Raising a lower bound with cutting planes, one fixed square at a time: 4 electrons in 4 orbitals of oxirane with its C1–O bond stretched to 1.80 Å

Oxirane (C₂H₄O, SMILES C1CO1, with its heavy atoms numbered from the left), with its C1–O bond stretched from 1.39 to 1.80 Å. Bond lengths in Å: C1–C2 1.49; C2–O 1.39. We keep 4 electrons in 4 localized RHF/6-31G* orbitals, and freeze the other 20. Filled in the mean field: 1 = σ(C1–C2–O), 2 = p(C1) + p(O). Empty: 3 = σ*(C1–O), 4 = σ*(C2–O).

Let a_p and b_p remove an up and a down electron from orbital p, and E_pq = a_p†a_q + b_p†b_q. Then H = Σ h_pq E_pq + ½ Σ (pq|rs) (E_pq E_rs − δ_qr E_ps) is defined by these rounded integrals, with h_pq = h_qp and (pq|rs) = (qp|rs) = (rs|pq). Any others are set to zero. That can drop small repulsion integrals. With that and the rounding, this H is only a model of the active space. Energies are in millihartree.
h11 = −2778, h22 = −2175, h33 = −1490, h44 = −1580, h12 = −178, h13 = 263, h14 = 258, h23 = −256, h24 = 122, h34 = −123
(11|11) = 741, (11|22) = 577, (11|33) = 487, (11|44) = 650, (22|22) = 599, (22|33) = 468, (22|44) = 532, (33|33) = 564, (33|44) = 413, (44|44) = 661
(12|12) = 76, (13|13) = 67, (14|14) = 144, (23|23) = 110, (24|24) = 50, (34|34) = 17
(11|12) = 53, (11|13) = −104, (11|14) = −71, (11|23) = 65, (11|24) = −25, (11|34) = 26, (22|12) = 33, (22|13) = −67, (22|14) = −102, (22|23) = 107, (22|24) = −64, (22|34) = 11, (33|12) = −46, (33|13) = 12, (33|14) = −59, (33|23) = −26, (33|24) = −15, (33|34) = 3, (44|12) = 82, (44|13) = −93, (44|14) = −22, (44|23) = 77, (44|24) = −19, (44|34) = 9
(12|13) = −20, (12|14) = 9, (12|23) = 26, (12|24) = −17, (12|34) = −8, (13|14) = 40, (13|23) = −66, (13|24) = 10, (13|34) = −22, (14|23) = −57, (14|24) = 62, (14|34) = −33, (23|24) = −36, (23|34) = 17, (24|34) = −3

E₀ is the lowest energy of this finite-basis H for 4 electrons with total spin 0. ⟨H⟩ is linear in the moments γ_pq = ⟨E_pq⟩ and Γ(pq|rs) = ⟨E_pq E_rs⟩ − δ_qr γ_ps, the spin-free one- and two-electron reduced density matrices (RDMs). As H is real, we can take the state to be real, with γ_pq = γ_qp and Γ(pq|rs) = Γ(rs|pq) = Γ(qp|sr). Minimizing ⟨H⟩ over all values of the moments that meet a chosen set of necessary conditions is a semidefinite program, and gives a lower bound (the variational 2-RDM method, or bootstrap).

Our operators are the excitations E_pq, the triplet excitations M_pq = √6 b_p†a_q, the singlet pairs S_pq = b_q a_p + b_p a_q, the triplet pairs T_pq = √6 a_q a_p, the hole pairs S† and T†, and c_p = √2 a_p and c†. The square roots only clear fractions. Averaging a state over all directions of its spin leaves γ and Γ unchanged, so we always do so, for trial states too. Then γ and Γ determine the averages of our operators' products, through ⟨a_p†a_q⟩ = γ_pq/2, ⟨a_p†b_r†b_s a_q⟩ = [2Γ(pq|rs) + Γ(ps|rq)]/6 and ⟨a_p†a_r†a_s a_q⟩ = [Γ(pq|rs) − Γ(ps|rq)]/6, and the same with a and b exchanged.

The N-representability conditions that we impose are:
- Sum rules, two for the number of electrons and one for the total spin: Σ γ_pp = 4, Σ_r Γ(pq|rr) = 3γ_pq and Σ_r Γ(pr|rq) = 0.
- The square O†O has ⟨O†O⟩ ≥ 0 for every real combination O of the operators in a chosen basis, so that their moment matrix ⟨A†B⟩ is positive semidefinite. It has a block for each type of operator, and the constant 1 counts as type E. Complete blocks give the P (S, T), Q (S†, T†) and G (E, M) conditions.

For a cubic operator O, the three-body terms cancel in the anticommutator {O†, O} = O†O + OO†, which we take as its square. So ⟨{O†, O}⟩ ≥ 0 is one more condition on the same moments (Erdahl). Cubic operators in the basis get blocks of their own, with entries ⟨{A†, B}⟩. The blocks Ec and Ma hold the products E_pq c_r (spin 1/2) and M_pq a_r (spin 3/2), and if complete they give the T2 condition. Sc and Ta hold S_pq c_r (spin 1/2) and T_pq a_r (spin 3/2), and give T1. Not all are independent, as S_pq c_r + S_qr c_p + S_rp c_q = 0.

This H is small enough to diagonalize, so we do that first. To make a trial state, we take the main kets of the exact lowest state, and optimize and round their amplitudes. This trial state, which we don't normalize, gives an upper bound. In its kets, pq creates the singlet pair a_p†b_q† + a_q†b_p†, and pp creates a_p†b_p†.
ψ = 1000|11 22⟩ − 127|11 33⟩ − 65|12 33⟩ − 61|22 44⟩ − 43|11 23⟩ − 42|22 33⟩ + 31|12 44⟩ + 30|14 23⟩ − 28|11 44⟩ − 22|22 34⟩ + 15|33 44⟩ + 14|11 34⟩ + 8|11 24⟩ + 8|14 33⟩ − 5|14 22⟩ + 4|13 22⟩ + 3|13 24⟩ + 2|13 44⟩
Its energy is U ≈ −6459.235, and its correlation energy, counted from its first ket, is 49. The orbitals hold 1.97, 1.95, 0.06 and 0.02 electrons. By the gap we mean U minus the lower bound, and by a gain or loss a rise or fall of the lower bound. We also use E₀ to judge our progress and decide when to stop.

We start with every linear and quadratic operator in the basis. The bound is then −6460.725.

Instead of enlarging the basis, we now add cutting planes: single conditions ⟨{O†, O}⟩ ≥ 0, in which O has up to 5 terms with fixed coefficients. The most violated cut on a few operators is the lowest eigenvector of their moment matrix at the minimizer. We also try 1 − θ times that matrix plus θ times the trial state's, which favours an O that nearly annihilates ψ. The eigenvectors are scaled and rounded to integers.

If the square averages to −v at the minimizer and to s in ψ, then moving the minimizer a fraction v/(v + s) of the way to ψ satisfies the cut. So its gain has the ceiling gap × v/(v + s). At each step we search the cubic operators for small sets that give a violated cut, and shortlist up to ten by cheap estimates that use ψ. We make their cuts for θ = 0, 0.5, 0.8 and 0.95, and discard any that the minimizer satisfies. We try the rest by solving again, and keep the best. Those that we show or work through are picked afterwards: the winner, and a random sample that favours cuts from the same set. Choices are made before rounding, and ties or very near ties are broken arbitrarily. Gains, losses and computed bounds follow from the rounded gaps, so a very small gain or loss shows as zero. Moments, matrix entries, weights and other diagnostics are each rounded from unrounded values, so they can disagree in the last digits, or show as zero when small. Numbers are computed in floating point unless they are called proved. Proved bounds are rounded outwards, and the windows between them come from the printed numbers, as do percentages. By the minimizer we mean the optimal moments, taken near their analytic centre if they aren't unique.

Steps 1 to 10, showing only what we keep:
step | gap | θ | O | ⟨{O†, O}⟩ | in ψ | ceiling | gain
1 | 1.490 | 0.8 | 5 S24c1 − 4 S22c3 − 3 S14c2 + S34c2 | −0.34 | 0.053 | 1.29 | 0.176
2 | 1.314 | 0 | 6 M12a3 + 4 M11a4 + 3 M21a3 − 2 M21a2 | −0.24 | 0.10 | 0.93 | 0.144
3 | 1.170 | 0 | 4 S44c1 + 3 S34c2 − 2 S14c2 + 2 S44c2 − S33c1 | −0.12 | 0.044 | 0.86 | 0.087
4 | 1.083 | 0 | 9 S12c4 + 6 S13c2 + 4 S22c4 − 2 S12c3 | −0.36 | 0.13 | 0.80 | 0.079
5 | 1.004 | 0 | 6 S34c1 − 3 S13c4 + 2 S23c1 + 2 S44c1 + S22c4 | −0.24 | 0.12 | 0.67 | 0.050
6 | 0.954 | 0.8 | 12 S13c4 − 12 S44c1 + 8 S11c4 − 7 S44c2 − 3 S22c4 | −0.63 | 0.18 | 0.74 | 0.011
7 | 0.943 | 0.95 | 25 M21a4 − 18 M11a4 + 18 M22a3 + 3 M21a2 − M31a2 | −2.5 | 0.25 | 0.86 | 0.058
8 | 0.885 | 0.5 | 18 S23c4 − 14 S33c2 + 12 S33c1 − S33c4 | −1.9 | 0.72 | 0.64 | 0.075
9 | 0.810 | 0.95 | 16 S24c1 − 7 S22c4 + 5 S11c4 − 4 S23c4 | −0.57 | 0.085 | 0.70 | 0.024
10 | 0.786 | 0.95 | 6 S14c2 + 6 S22c3 + 4 S24c3 − 3 S22c4 | −0.24 | 0.041 | 0.67 | 0.031

The dual solution is a certificate: it writes ⟨H⟩ as the bound plus nonnegative terms, such as weighted squares. A term's slack is its value in ψ, so the slacks add up to the gap and show where the bound, or ψ, falls short. In a tight certificate, an operator's square can therefore have a large weight only if the operator nearly annihilates ψ. A certificate's split into squares isn't unique, so squares that we quote in different places can come from different splits.

Step 11. The gap is 0.755. We try 16 cuts, and show 8.
Slack in each block or other part of the certificate, leaving out any that rounds to zero: E 0.38, M 0.09, S 0.04, S† 0.01, T 0.01, T† 0.01, cuts 0.22.
Terms with most slack, taking at most one from each block: the square of E14 − 0.6 E23 + 0.47 E24 + 0.44 E13 + … with weight 244 has 0.28; the square of M13 − 0.83 M23 − 0.75 M33 − 0.56 M14 + … with weight 33 has 0.07.
The minimizer has γ13 = 0.0050 (0.0016 in ψ; coefficient 526 in ⟨H⟩, counting every term with this moment) and Γ(33|33) = 0.0522 (0.0513 in ψ). For A = M32a3, B = M12a3, C = M31a4, D = M41a3 and F = M21a3,
⟨{A†, A}⟩ = 3γ33 − Γ(22|33) − 2Γ(23|32) − 3Γ(33|33) = 0.00426
⟨{A†, B}⟩ = 3γ13 − Γ(12|23) − 2Γ(13|22) − 3Γ(13|33) = 0.00247, ⟨{B†, B}⟩ = 3γ11 − 2Γ(11|22) − 2Γ(11|33) − Γ(12|21) − Γ(13|31) + Γ(22|33) − Γ(23|32) = 0.0211
⟨{A†, C}⟩ = Γ(12|43) − Γ(13|42) = −0.00960, ⟨{B†, C}⟩ = 0, ⟨{C†, C}⟩ = 3γ33 − 2Γ(11|33) + Γ(11|44) − Γ(13|31) − Γ(14|41) − 2Γ(33|44) − Γ(34|43) = 0.0470
⟨{A†, D}⟩ = −2Γ(12|34) − Γ(14|32) = −0.01675, ⟨{B†, D}⟩ = −3Γ(12|14) = 0.0032, ⟨{C†, D}⟩ = −3Γ(34|34) = −0.0149, ⟨{D†, D}⟩ = 3γ44 + Γ(11|33) − 2Γ(11|44) − Γ(13|31) − Γ(14|41) − 2Γ(33|44) − Γ(34|43) = 0.153
⟨{A†, F}⟩ = −3Γ(12|32) = −0.0055, ⟨{B†, F}⟩ = −3Γ(12|12) = −0.039, ⟨{C†, F}⟩ = −3Γ(23|43) = 0.008, ⟨{D†, F}⟩ = 3γ24 − 2Γ(11|24) − Γ(12|41) − Γ(23|34) − 2Γ(24|33) = 0.008, ⟨{F†, F}⟩ = 3γ22 − 2Γ(11|22) + Γ(11|33) − Γ(12|21) − Γ(13|31) − 2Γ(22|33) − Γ(23|32) = 0.117
In ψ, these entries are 0.00414; 0.00078, 0.0190; −0.00814, 0, 0.0449; −0.0140, 0.0026, −0.0120, 0.155; −0.0036, −0.037, 0.009, 0.0074, 0.119.
θ | O | ⟨{O†, O}⟩ | in ψ | ceiling | gain
0 | 15A − 4B + 4C + 2D − F | −0.21 | 0.26 | 0.34 | 0.016
0.5 | 15A + 4C − 3B + 2D − F | −0.19 | 0.23 | 0.34 | 0.017
0.8 | 16A + 4C − 3B + 2D − F | −0.21 | 0.24 | 0.35 | 0.017
0.95 | 19A + 4C − 3B + 2D − F | −0.20 | 0.32 | 0.290 | 0.009
0.95 | 9 M21a4 + 7 M22a4 + 5 M11a2 + 5 M31a4 + 3 M31a3 | −0.27 | 0.061 | 0.62 | 0.013
0.5 | 7 M11a2 + 5 M21a4 + 4 M22a4 + 3 M31a4 − 2 M42a3 | −0.16 | 0.040 | 0.60 | 0.011
0.8 | 9 M32a3 + 2 M31a4 − M12a3 + M41a3 | −0.050 | 0.076 | 0.30 | 0.013
0 | 6 S13c4 + 4 S22c3 + 4 S23c1 − 3 S33c2 + 2 S14c2 | −0.16 | 0.015 | 0.69 | 0.030
We keep the square of 6 S13c4 + 4 S22c3 + 4 S23c1 − 3 S33c2 + 2 S14c2. Since S14c2 takes an electron from the nearly empty σ*(C2–O), and its adjoint puts an electron into the nearly full σ(C1–C2–O), both nearly annihilate ψ, and its square averages to only 0.023 there.

Step 12. The gap is 0.725. We try 16 cuts, and show 5.
The minimizer has Γ(33|33) = 0.0522 (0.0513 in ψ) and Γ(12|34) = 0.0208 (0.0187 in ψ; coefficient −16 in ⟨H⟩). For A = M31a3, B = M32a4 and C = M31a2,
⟨{A†, A}⟩ = 3γ33 − Γ(11|33) − 2Γ(13|31) − 3Γ(33|33) = 0.02623
⟨{A†, B}⟩ = Γ(12|34) − Γ(14|32) = 0.04552, ⟨{B†, B}⟩ = 3γ33 − 2Γ(22|33) + Γ(22|44) − Γ(23|32) − Γ(24|42) − 2Γ(33|44) − Γ(34|43) = 0.1434
⟨{A†, C}⟩ = Γ(11|23) − Γ(12|31) − 3Γ(23|33) = −0.2636, ⟨{B†, C}⟩ = Γ(12|24) + Γ(13|34) − Γ(14|22) + 2Γ(14|33) = 0.028, ⟨{C†, C}⟩ = 3γ33 + Γ(11|22) − 2Γ(11|33) − Γ(12|21) − Γ(13|31) − 2Γ(22|33) − Γ(23|32) = 5.76
In ψ, these entries are 0.02493; 0.04198, 0.1447; −0.2493, 0.023, 5.76.
θ | O | ⟨{O†, O}⟩ | in ψ | ceiling | gain
0 | 21A − 7B + C | −0.49 | 0.71 | 0.30 | 0.015
0.5 | 22A − 7B + C | −0.53 | 0.70 | 0.31 | 0.015
0.8 | 8 M12a3 + 7 M42a4 + 3 M21a3 + 2 M11a4 − 2 M41a3 | −0.11 | 0.076 | 0.43 | 0.004
0 | 7 M12a3 − 7 M43a4 + 5 M31a3 − 5 M32a3 + 4 M21a3 | −0.17 | 0.025 | 0.63 | 0.013
0.5 | 26 M31a3 − 10 M32a4 + 6 M22a4 − 3 M12a4 + M31a2 | −1.2 | 0.70 | 0.46 | 0.032
We keep the square of 26 M31a3 − 10 M32a4 + 6 M22a4 − 3 M12a4 + M31a2. Since M12a4 takes an electron from the nearly empty σ*(C2–O), and its adjoint puts an electron into the nearly full p(C1) + p(O), both nearly annihilate ψ, and its square averages to only 0.13 there.

Step 13. The gap is 0.693. We try 20 cuts, and show 4.
The minimizer has Γ(11|33) = 0.0877 (0.0894 in ψ) and γ44 = 0.0183 (0.0175 in ψ). For A = S13c4 and B = S34c2,
⟨{A†, A}⟩ = 4 − 2γ11 − 2γ33 − 2γ44 + 2Γ(11|33) + Γ(11|44) + 2Γ(13|31) + Γ(33|44) = 0.00306
⟨{A†, B}⟩ = γ12 − Γ(12|33) − Γ(13|32) + Γ(14|42) = 0.00783, ⟨{B†, B}⟩ = 4 − 2γ22 − 2γ33 − 2γ44 + Γ(22|33) + Γ(22|44) + 2Γ(33|44) + 2Γ(34|43) = 0.0153
In ψ, these entries are 0.00384; 0.0062, 0.0131.
θ | O | ⟨{O†, O}⟩ | in ψ | ceiling | gain
0 | 2A − B | −0.0038 | 0.0037 | 0.35 | 0.010
0.5 | 7 M11a4 + 5 M11a2 + 4 M12a4 − 4 M33a4 + 2 M31a4 | −0.19 | 0.10 | 0.45 | 0.019
0.8 | 11 M11a4 − 11 M41a4 + 5 M12a4 + 4 M21a2 − 2 M42a3 | −0.43 | 0.14 | 0.52 | 0.016
0.5 | 8 S13c2 − 7 S34c2 + 4 S33c2 + 3 S24c3 + 2 S11c3 | −0.27 | 0.081 | 0.53 | 0.020
We keep the square of 8 S13c2 − 7 S34c2 + 4 S33c2 + 3 S24c3 + 2 S11c3.

Step 14. The gap is 0.673. We try 20 cuts, and show 5.
The minimizer has Γ(13|32) = −0.0256 (−0.0248 in ψ; coefficient −132 in ⟨H⟩) and Γ(11|23) = −0.1393 (−0.1428 in ψ; coefficient 130 in ⟨H⟩). For A = M32a3, B = M11a2, C = M31a3, D = M21a3 and F = M43a4,
⟨{A†, A}⟩ = 3γ33 − Γ(22|33) − 2Γ(23|32) − 3Γ(33|33) = 0.00470
⟨{A†, B}⟩ = Γ(11|33) + 2Γ(13|31) = −0.00161, ⟨{B†, B}⟩ = 3γ11 − 3Γ(11|11) − Γ(11|22) − 2Γ(12|21) = 0.00868
⟨{A†, C}⟩ = −Γ(12|33) − 2Γ(13|32) = 0.00811, ⟨{B†, C}⟩ = −Γ(12|33) − 2Γ(13|32) = 0.0081, ⟨{C†, C}⟩ = 3γ33 − Γ(11|33) − 2Γ(13|31) − 3Γ(33|33) = 0.02586
⟨{A†, D}⟩ = −3Γ(12|32) = −0.0045, ⟨{B†, D}⟩ = −3Γ(12|32) = −0.0045, ⟨{C†, D}⟩ = 3γ23 − 2Γ(11|23) − Γ(12|31) − 3Γ(23|33) = −0.0319, ⟨{D†, D}⟩ = 3γ22 − 2Γ(11|22) + Γ(11|33) − Γ(12|21) − Γ(13|31) − 2Γ(22|33) − Γ(23|32) = 0.1185
⟨{A†, F}⟩ = Γ(23|44) + 2Γ(24|43) = 0.00046, ⟨{B†, F}⟩ = 0, ⟨{C†, F}⟩ = Γ(13|44) + 2Γ(14|43) = 0.00253, ⟨{D†, F}⟩ = Γ(12|44) + 2Γ(14|42) = 0.0066, ⟨{F†, F}⟩ = 3γ44 − Γ(33|44) − 2Γ(34|43) − 3Γ(44|44) = 0.0095
In ψ, these entries are 0.00414; −0.00082, 0.00903; 0.00659, 0.00659, 0.02493; −0.00364, −0.00364, −0.0337, 0.119; 0.00042, 0, 0.00266, 0.0054, 0.0093.
θ | O | ⟨{O†, O}⟩ | in ψ | ceiling | gain
0 | 7A + 5B − 5C − D + F | −0.11 | 0.051 | 0.46 | 0.009
0.5 | 8A + 5B − 5C + 2F − D | −0.13 | 0.044 | 0.50 | 0.009
0.8 | 14A − 9C + 7B + 3F − 2D | −0.33 | 0.10 | 0.52 | 0.009
0 | 6 M11a2 + 2 M31a4 − 2 M42a3 + 2 M43a4 − M33a4 | −0.034 | 0.023 | 0.40 | 0.011
0.95 | 27 S13c4 + 14 S23c4 − 5 S22c3 + 4 S22c4 + 4 S44c1 | −0.90 | 0.21 | 0.55 | 0.006
We keep the square of 6 M11a2 + 2 M31a4 − 2 M42a3 + 2 M43a4 − M33a4.

Step 15. The gap is 0.662. We try 18 cuts, and show 6.
The minimizer has γ14 = −0.0142 (−0.0161 in ψ; coefficient 516 in ⟨H⟩). For A = M11a4, B = M41a4, C = M12a4 and D = M11a3,
⟨{A†, A}⟩ = 3γ11 − 3Γ(11|11) − Γ(11|44) − 2Γ(14|41) = 0.02865
⟨{A†, B}⟩ = 3γ14 − 3Γ(11|14) − 3Γ(14|44) = 0.00111, ⟨{B†, B}⟩ = 3γ44 − Γ(11|44) − 2Γ(14|41) − 3Γ(44|44) = 0.00515
⟨{A†, C}⟩ = −3Γ(11|12) + Γ(12|44) − Γ(14|42) = −0.05778, ⟨{B†, C}⟩ = −3Γ(12|14) = 0.00354, ⟨{C†, C}⟩ = 3γ11 − 2Γ(11|22) − 2Γ(11|44) − Γ(12|21) − Γ(14|41) + Γ(22|44) − Γ(24|42) = 0.12702
⟨{A†, D}⟩ = −Γ(11|34) − 2Γ(13|41) = −0.01535, ⟨{B†, D}⟩ = −Γ(13|44) − 2Γ(14|43) = −0.00265, ⟨{C†, D}⟩ = Γ(12|34) − Γ(14|32) = 0.0455, ⟨{D†, D}⟩ = 3γ11 − 3Γ(11|11) − Γ(11|33) − 2Γ(13|31) = 0.0401
In ψ, these entries are 0.03009; 0.00108, 0.0044; −0.05881, 0.00264, 0.1289; −0.0149, −0.00266, 0.0420, 0.0408.
θ | O | ⟨{O†, O}⟩ | in ψ | ceiling | gain
0 | 7A − 5B + 4C − 2D | −0.081 | 0.027 | 0.50 | 0.013
0.95 | 14A − 11B + 8C − 4D | −0.32 | 0.11 | 0.49 | 0.011
0.95 | 9 M11a3 − 9 M12a3 + 8 M32a3 − 5 M31a3 − M12a4 | −0.21 | 0.021 | 0.60 | 0.007
0.95 | 20 M41a4 + 18 M11a3 + 8 M21a3 − 6 M12a4 + M32a4 | −0.39 | 0.20 | 0.44 | 0.002
0.5 | 12 S13c2 − 7 S12c3 + 7 S24c3 + 6 S11c3 | −0.21 | 0.27 | 0.290 | 0.005
0.95 | 13 S13c2 − 10 S12c3 + 10 S24c3 + 8 S11c3 − S33c1 | −0.42 | 0.33 | 0.37 | 0.006
We keep the square of 7 M11a4 − 5 M41a4 + 4 M12a4 − 2 M11a3.

Step 16. The gap is 0.649. We try 18 cuts, and show 7.
The minimizer has γ23 = −0.0682 (−0.0709 in ψ; coefficient −512 in ⟨H⟩) and Γ(12|31) = 0.0682 (0.0709 in ψ; coefficient −40 in ⟨H⟩). For A = S12c4, B = S22c3, C = S13c4, D = S22c4 and F = S23c4,
⟨{A†, A}⟩ = 4 − 2γ11 − 2γ22 − 2γ44 + 2Γ(11|22) + Γ(11|44) + 2Γ(12|21) + Γ(22|44) = 0.0436
⟨{A†, B}⟩ = 2Γ(12|43) = −0.0048, ⟨{B†, B}⟩ = 8 − 8γ22 − 4γ33 + 4Γ(22|22) + 4Γ(22|33) = 0.0275
⟨{A†, C}⟩ = −2γ23 + 2Γ(11|23) + 2Γ(12|31) + Γ(23|44) = −0.00214, ⟨{B†, C}⟩ = −2Γ(12|42) = 0.0023, ⟨{C†, C}⟩ = 4 − 2γ11 − 2γ33 − 2γ44 + 2Γ(11|33) + Γ(11|44) + 2Γ(13|31) + Γ(33|44) = 0.0039
⟨{A†, D}⟩ = −4γ12 + 4Γ(12|22) + 2Γ(12|44) = −0.07142, ⟨{B†, D}⟩ = −4γ34 + 4Γ(22|34) = 0.0413, ⟨{C†, D}⟩ = 4Γ(12|32) = 0.0052, ⟨{D†, D}⟩ = 8 − 8γ22 − 4γ44 + 4Γ(22|22) + 4Γ(22|44) = 0.1569
⟨{A†, F}⟩ = −2γ13 + 2Γ(12|23) + 2Γ(13|22) + Γ(13|44) = 0.02006, ⟨{B†, F}⟩ = 2γ24 − 2Γ(22|24) + 2Γ(23|34) = −0.0063, ⟨{C†, F}⟩ = −2γ12 + 2Γ(12|33) + Γ(12|44) + 2Γ(13|32) = −0.0077, ⟨{D†, F}⟩ = −4γ23 + 4Γ(22|23) + 2Γ(23|44) = −0.0434, ⟨{F†, F}⟩ = 4 − 2γ22 − 2γ33 − 2γ44 + 2Γ(22|33) + Γ(22|44) + 2Γ(23|32) + Γ(33|44) = 0.0284
In ψ, these entries are 0.0443; −0.00348, 0.02494; −0.00108, 0.00187, 0.00384; −0.0732, 0.03404, 0.00485, 0.15835; 0.0205, −0.00505, −0.0070, −0.0452, 0.0281.
θ | O | ⟨{O†, O}⟩ | in ψ | ceiling | gain
0 | 6A − 6B + 5C + 5D + 3F | −0.17 | 0.036 | 0.54 | 0.010
0.5 | 9A − 8B + 7C + 7D + 5F | −0.34 | 0.024 | 0.61 | 0.010
0.95 | 10A − 9B + 8C + 8D + 6F | −0.44 | 0.027 | 0.61 | 0.009
0 | 7 M21a4 + 6 M21a3 + 5 M11a3 − 4 M22a3 − M42a3 | −0.090 | 0.10 | 0.31 | 0.003
0 | 10 M31a4 + 6 M11a4 + 6 M32a4 + 3 M12a4 + 3 M42a3 | −0.17 | 0.10 | 0.41 | 0.011
0.8 | 26 S33c2 − 16 S33c1 − 8 S12c3 + 5 S44c1 + 4 S11c3 | −1.0 | 0.17 | 0.55 | 0.028
0.95 | 11 S12c4 − 9 S22c3 + 8 S22c4 + 3 S23c4 | −0.19 | 0.13 | 0.39 | 0.004
We keep the square of 26 S33c2 − 16 S33c1 − 8 S12c3 + 5 S44c1 + 4 S11c3.

Step 17. The gap is 0.621. We try 19 cuts, and show 8.
The minimizer has Γ(12|31) = 0.0698 (0.0709 in ψ; coefficient −40 in ⟨H⟩) and Γ(12|41) = −0.0178 (−0.0154 in ψ; coefficient 18 in ⟨H⟩). For A = M22a3, B = M11a2, C = M21a3, D = M22a4 and F = M31a4,
⟨{A†, A}⟩ = 3γ22 − 3Γ(22|22) − Γ(22|33) − 2Γ(23|32) = 0.02993
⟨{A†, B}⟩ = Γ(11|23) + 2Γ(12|31) = −0.0020, ⟨{B†, B}⟩ = 3γ11 − 3Γ(11|11) − Γ(11|22) − 2Γ(12|21) = 0.0091
⟨{A†, C}⟩ = −3Γ(12|22) + Γ(12|33) − Γ(13|32) = 0.05720, ⟨{B†, C}⟩ = −3Γ(12|32) = −0.0025, ⟨{C†, C}⟩ = 3γ22 − 2Γ(11|22) + Γ(11|33) − Γ(12|21) − Γ(13|31) − 2Γ(22|33) − Γ(23|32) = 0.1187
⟨{A†, D}⟩ = −Γ(22|34) − 2Γ(23|42) = 0.0177, ⟨{B†, D}⟩ = Γ(11|24) + 2Γ(12|41) = −0.0042, ⟨{C†, D}⟩ = Γ(12|34) − Γ(14|32) = 0.0454, ⟨{D†, D}⟩ = 3γ22 − 3Γ(22|22) − Γ(22|44) − 2Γ(24|42) = 0.0504
⟨{A†, F}⟩ = 0, ⟨{B†, F}⟩ = −Γ(12|43) − 2Γ(13|42) = −0.0113, ⟨{C†, F}⟩ = −3Γ(23|43) = 0.0089, ⟨{D†, F}⟩ = −2Γ(12|23) − Γ(13|22) = −0.0150, ⟨{F†, F}⟩ = 3γ33 − 2Γ(11|33) + Γ(11|44) − Γ(13|31) − Γ(14|41) − 2Γ(33|44) − Γ(34|43) = 0.0447
In ψ, these entries are 0.030343; −0.00092, 0.00903; 0.05759, −0.00364, 0.11876; 0.01691, −0.00423, 0.04198, 0.0509; 0, −0.01107, 0.00915, −0.0147, 0.0449.
θ | O | ⟨{O†, O}⟩ | in ψ | ceiling | gain
0 | 8A + 5B − 5C + 3D + 3F | −0.16 | 0.054 | 0.46 | 0.010
0.5 | 8A − 5C + 4B + 3D + 3F | −0.14 | 0.043 | 0.48 | 0.011
0.8 | 18A − 11C + 8B + 6D + 6F | −0.63 | 0.17 | 0.49 | 0.011
0.95 | 10A − 6C + 4B + 3D + 3F | −0.17 | 0.049 | 0.48 | 0.010
0.95 | 19 M22a3 − 10 M21a3 − 5 M11a4 + 4 M11a2 + 3 M31a4 | −0.43 | 0.041 | 0.57 | 0.018
0.95 | 25 M22a3 − 12 M21a3 + 6 M11a2 + 3 M12a4 − 2 M32a4 | −0.64 | 0.16 | 0.50 | 0.015
0.5 | 6 M32a3 + 4 M22a3 − 2 M21a3 + 2 M31a4 + M41a3 | −0.060 | 0.055 | 0.32 | 0.007
0.5 | 10 S13c4 + 7 S12c4 − 4 S12c3 + 4 S22c4 − 2 S33c1 | −0.33 | 0.11 | 0.47 | 0.013
We keep the square of 19 M22a3 − 10 M21a3 − 5 M11a4 + 4 M11a2 + 3 M31a4.

Step 18. The gap is 0.603. We try 17 cuts, and show 7.
The minimizer has γ24 = 0.018 (0.013 in ψ; coefficient 244 in ⟨H⟩). For A = M21a4, B = M41a4, C = M22a4, D = M32a4 and F = M42a3,
⟨{A†, A}⟩ = 3γ22 − 2Γ(11|22) + Γ(11|44) − Γ(12|21) − Γ(14|41) − 2Γ(22|44) − Γ(24|42) = 0.01999
⟨{A†, B}⟩ = 3γ24 − 2Γ(11|24) − Γ(12|41) − 3Γ(24|44) = 0.00199, ⟨{B†, B}⟩ = 3γ44 − Γ(11|44) − 2Γ(14|41) − 3Γ(44|44) = 0.00609
⟨{A†, C}⟩ = −3Γ(12|22) + Γ(12|44) − Γ(14|42) = −0.028667, ⟨{B†, C}⟩ = −2Γ(12|24) − Γ(14|22) = −0.00235, ⟨{C†, C}⟩ = 3γ22 − 3Γ(22|22) − Γ(22|44) − 2Γ(24|42) = 0.0491
⟨{A†, D}⟩ = −3Γ(12|32) = −0.0022, ⟨{B†, D}⟩ = −2Γ(12|34) − Γ(14|32) = −0.01576, ⟨{C†, D}⟩ = 3γ23 − 3Γ(22|23) − 2Γ(23|44) − Γ(24|43) = 0.03304, ⟨{D†, D}⟩ = 3γ33 − 2Γ(22|33) + Γ(22|44) − Γ(23|32) − Γ(24|42) − 2Γ(33|44) − Γ(34|43) = 0.1445
⟨{A†, F}⟩ = 0, ⟨{B†, F}⟩ = Γ(12|43) − Γ(13|42) = −0.01018, ⟨{C†, F}⟩ = −3Γ(24|34) = −0.0063, ⟨{D†, F}⟩ = −3Γ(34|34) = −0.0134, ⟨{F†, F}⟩ = 3γ44 + Γ(22|33) − 2Γ(22|44) − Γ(23|32) − Γ(24|42) − 2Γ(33|44) − Γ(34|43) = 0.0433
In ψ, these entries are 0.01871; 0.001325, 0.00439; −0.02794, −0.00217, 0.0509; −0.00364, −0.01399, 0.0337, 0.1447; 0, −0.00814, −0.00697, −0.0120, 0.0447.
θ | O | ⟨{O†, O}⟩ | in ψ | ceiling | gain
0 | 15A − 15B + 10C − 4D − 3F | −0.44 | 0.14 | 0.46 | 0.004
0.5 | 12A − 12B + 8C − 3D − 2F | −0.26 | 0.061 | 0.49 | 0.004
0.8 | 13B − 12A − 8C + 3D + 2F | −0.26 | 0.057 | 0.49 | 0.003
0.95 | 16 M32a3 − 10 M31a3 + 9 M11a2 − 4 M21a4 − 3 M21a3 | −0.46 | 0.080 | 0.51 | 0.008
0.5 | 9 M32a3 + 5 M11a2 − 5 M31a3 − M21a3 | −0.070 | 0.072 | 0.30 | 0.005
0.95 | 14 M32a3 − 9 M31a3 + 7 M11a2 + 3 M43a4 − 2 M21a3 | −0.31 | 0.10 | 0.46 | 0.010
0 | 9 S23c1 + 9 S34c2 + 7 S22c3 − 4 S33c1 + S44c1 | −0.14 | 0.17 | 0.272 | 0.002
We keep the square of 14 M32a3 − 9 M31a3 + 7 M11a2 + 3 M43a4 − 2 M21a3.

Step 19. The gap is 0.593. We try 18 cuts, and show 8.
The minimizer has γ24 = 0.017 (0.013 in ψ; coefficient 244 in ⟨H⟩) and Γ(14|43) = 0.0024 (0.0016 in ψ; coefficient −66 in ⟨H⟩). For A = M42a4, B = M12a3, C = M21a2, D = M21a3 and F = M41a3,
⟨{A†, A}⟩ = 3γ44 − Γ(22|44) − 2Γ(24|42) − 3Γ(44|44) = 0.01634
⟨{A†, B}⟩ = −Γ(13|44) − 2Γ(14|43) = −0.00345, ⟨{B†, B}⟩ = 3γ11 − 2Γ(11|22) − 2Γ(11|33) − Γ(12|21) − Γ(13|31) + Γ(22|33) − Γ(23|32) = 0.02088
⟨{A†, C}⟩ = Γ(12|44) + 2Γ(14|42) = 0.00668, ⟨{B†, C}⟩ = 3Γ(12|13) = −0.00873, ⟨{C†, C}⟩ = 3γ22 − Γ(11|22) − 2Γ(12|21) − 3Γ(22|22) = 0.0197
⟨{A†, D}⟩ = 0, ⟨{B†, D}⟩ = −3Γ(12|12) = −0.03661, ⟨{C†, D}⟩ = Γ(11|23) − Γ(12|31) − 3Γ(22|23) = 0.0340, ⟨{D†, D}⟩ = 3γ22 − 2Γ(11|22) + Γ(11|33) − Γ(12|21) − Γ(13|31) − 2Γ(22|33) − Γ(23|32) = 0.1203
⟨{A†, F}⟩ = Γ(12|34) − Γ(14|32) = 0.04527, ⟨{B†, F}⟩ = −3Γ(12|14) = 0.00211, ⟨{C†, F}⟩ = −Γ(22|34) − 2Γ(23|42) = 0.01716, ⟨{D†, F}⟩ = 3γ24 − 2Γ(11|24) − Γ(12|41) − Γ(23|34) − 2Γ(24|33) = 0.00877, ⟨{F†, F}⟩ = 3γ44 + Γ(11|33) − 2Γ(11|44) − Γ(13|31) − Γ(14|41) − 2Γ(33|44) − Γ(34|43) = 0.1534
In ψ, these entries are 0.01480; −0.00266, 0.01896; 0.00537, −0.00939, 0.0194; 0, −0.03701, 0.03412, 0.1188; 0.04198, 0.00264, 0.0169, 0.00736, 0.1549.
θ | O | ⟨{O†, O}⟩ | in ψ | ceiling | gain
0 | 18A + 9B − 6C + 5D − 5F | −0.16 | 0.34 | 0.190 | 0.002
0.5 | 7A + 4B − 2C + 2D − 2F | −0.024 | 0.045 | 0.206 | 0.001
0.8 | 15A + 9B − 4C + 4D − 4F | −0.082 | 0.19 | 0.179 | 0.001
0.95 | 14A + 9B + 4D − 4F − 3C | −0.052 | 0.17 | 0.139 | 0.001
0 | 19 M11a2 − 18 M42a3 − 6 M33a4 + 6 M41a3 − 5 M32a4 | −0.32 | 0.36 | 0.279 | 0.004
0.95 | 8 S14c3 − 7 S11c4 + 3 S22c4 − 2 S22c3 + 2 S44c2 | −0.045 | 0.066 | 0.240 | 0.001
0.5 | 19 S22c3 + 18 S11c4 − 16 S22c4 − S33c4 | −0.26 | 0.74 | 0.154 | 0.001
0.95 | 13 S33c2 − 10 S14c2 − 9 S22c3 − 7 S33c1 + 3 S22c4 | −0.17 | 0.24 | 0.246 | 0.001
We keep the square of 19 M11a2 − 18 M42a3 − 6 M33a4 + 6 M41a3 − 5 M32a4.

Step 20. The gap is 0.589. We try 19 cuts, and show 8.
The minimizer has Γ(13|43) = 0.0024 (0.0018 in ψ; coefficient −44 in ⟨H⟩) and Γ(13|42) = 0.0073 (0.0064 in ψ; coefficient 20 in ⟨H⟩). For A = M31a4, B = M43a4, C = M11a2, D = M21a4 and F = M32a4,
⟨{A†, A}⟩ = 3γ33 − 2Γ(11|33) + Γ(11|44) − Γ(13|31) − Γ(14|41) − 2Γ(33|44) − Γ(34|43) = 0.04493
⟨{A†, B}⟩ = −3Γ(13|43) = −0.00728, ⟨{B†, B}⟩ = 3γ44 − Γ(33|44) − 2Γ(34|43) − 3Γ(44|44) = 0.01036
⟨{A†, C}⟩ = −Γ(12|43) − 2Γ(13|42) = −0.01212, ⟨{B†, C}⟩ = 0, ⟨{C†, C}⟩ = 3γ11 − 3Γ(11|11) − Γ(11|22) − 2Γ(12|21) = 0.0093
⟨{A†, D}⟩ = 3γ23 − 2Γ(11|23) − Γ(12|31) − 2Γ(23|44) − Γ(24|43) = −0.00062, ⟨{B†, D}⟩ = −Γ(12|43) − 2Γ(13|42) = −0.0121, ⟨{C†, D}⟩ = −3Γ(12|42) = 0.0025, ⟨{D†, D}⟩ = 3γ22 − 2Γ(11|22) + Γ(11|44) − Γ(12|21) − Γ(14|41) − 2Γ(22|44) − Γ(24|42) = 0.0201
⟨{A†, F}⟩ = −2Γ(12|33) + Γ(12|44) − Γ(13|32) − Γ(14|42) = −0.07824, ⟨{B†, F}⟩ = −3Γ(23|43) = 0.0097, ⟨{C†, F}⟩ = Γ(11|34) + 2Γ(13|41) = 0.0154, ⟨{D†, F}⟩ = −3Γ(12|32) = −0.0018, ⟨{F†, F}⟩ = 3γ33 − 2Γ(22|33) + Γ(22|44) − Γ(23|32) − Γ(24|42) − 2Γ(33|44) − Γ(34|43) = 0.1448
In ψ, these entries are 0.044916; −0.005495, 0.00928; −0.01107, 0, 0.00903; 0.00050, −0.01107, 0.0028, 0.0187; −0.078934, 0.00915, 0.0149, −0.00364, 0.14472.
θ | O | ⟨{O†, O}⟩ | in ψ | ceiling | gain
0 | 7A + 5B + 3C + 3D + 3F | −0.085 | 0.037 | 0.41 | 0.005
0.5 | 13A + 9B + 6F + 5C + 5D | −0.29 | 0.080 | 0.46 | 0.006
0.8 | 17A + 10B + 8F + 6C + 6D | −0.42 | 0.093 | 0.48 | 0.007
0.95 | 21A + 11B + 10F + 7C + 7D | −0.56 | 0.12 | 0.49 | 0.006
0.5 | 17 M11a2 + 7 M31a4 − 7 M33a4 − 5 M42a3 + 4 M11a3 | −0.19 | 0.13 | 0.35 | 0.002
0 | 7 M31a4 + 4 M32a4 + 4 M43a4 − 2 M22a4 + M42a3 | −0.052 | 0.035 | 0.35 | 0.002
0.5 | 14 S11c4 − 11 S14c2 − 6 S23c4 + 6 S34c1 − 4 S22c4 | −0.17 | 0.059 | 0.44 | 0.002
0.95 | 17 S33c2 − 14 S14c2 − 12 S22c3 − 9 S33c1 + 4 S22c4 | −0.45 | 0.44 | 0.30 | 0.002
We keep the square of 17 M31a4 + 10 M43a4 + 8 M32a4 + 6 M11a2 + 6 M21a4.

With 20 cuts, the bound is −6459.817 and the gap is 0.582. We stop here, because our limited search finds no candidate that gains much, though a wider one might. These are the cuts' weights in the final certificate, and what each is now worth:
step | gain when added | weight now | loss if removed now
1 | 0.176 | 0 | 0.000
2 | 0.144 | 0 | 0.000
3 | 0.087 | 0 | 0.000
4 | 0.079 | 0 | 0.000
5 | 0.050 | 0 | 0.000
6 | 0.011 | 0.001 | 0.000
7 | 0.058 | 0.094 | 0.147
8 | 0.075 | 0.017 | 0.002
9 | 0.024 | 0 | 0.000
10 | 0.031 | 0.045 | 0.002
11 | 0.030 | 0.24 | 0.024
12 | 0.032 | 0.075 | 0.081
13 | 0.020 | 0.044 | 0.002
14 | 0.011 | 0 | 0.000
15 | 0.013 | 0.43 | 0.023
16 | 0.028 | 0.053 | 0.043
17 | 0.018 | 0.083 | 0.028
18 | 0.010 | 0.067 | 0.010
19 | 0.004 | 0.038 | 0.008
20 | 0.007 | 0.029 | 0.007
Putting the cuts' terms into the basis instead (40 more operators), so that the solver can choose the coefficients, leaves a gap of 0.344.

For comparison, we can always take the most violated cut that we find, with θ = 0. To offset the factors √6, we divide the violations in blocks Ma and Ta by 1.5 before comparing them. That gives these cuts and gaps: 5 S24c1 − 4 S14c2 − 4 S22c3 + 4 S33c2 − 2 S33c1 → 1.380; 2 S11c4 + 2 S13c4 + S12c3 − S22c4 → 1.291; 5 S24c1 − 4 S34c1 − 3 S14c2 − 3 S22c3 + S44c2 → 1.198; 2 S13c2 − 2 S23c1 + 2 S23c4 − 2 S34c1 + S33c1 → 1.162; 7 S13c4 − 5 S34c1 − 3 S33c2 + S44c2 → 1.095; 5 S11c4 + 3 S12c3 − 3 S22c4 − 2 S23c4 → 1.070; 15 S24c3 − 14 S23c4 − 8 S33c2 + 3 S44c2 + S33c4 → 1.050; 13 S23c4 + 6 S22c3 − 4 S22c4 + 4 S33c1 − S33c4 → 1.013; 9 S12c3 − 5 S11c3 − 5 S13c2 − 4 S23c4 − 3 S22c4 → 0.991; 15 S12c4 + 15 S22c3 − 14 S24c3 − 7 S11c3 − S33c4 → 0.966. After as many cuts, the search above had 0.755.

Completing every cubic block would leave a gap of 0.035.

The sum-of-squares certificate for the conditions that we chose, rounded to rational numbers and verified in exact arithmetic, proves E₀ ≥ −6459.818.

With the trial state, we have proved −6459.818 ≤ E₀ ≤ −6459.235, a window of 0.583, or 1.2% of ψ's correlation energy. Our earlier diagonalization gave E₀ ≈ −6459.258, so the lower bound is off by 0.560 and the upper by 0.023.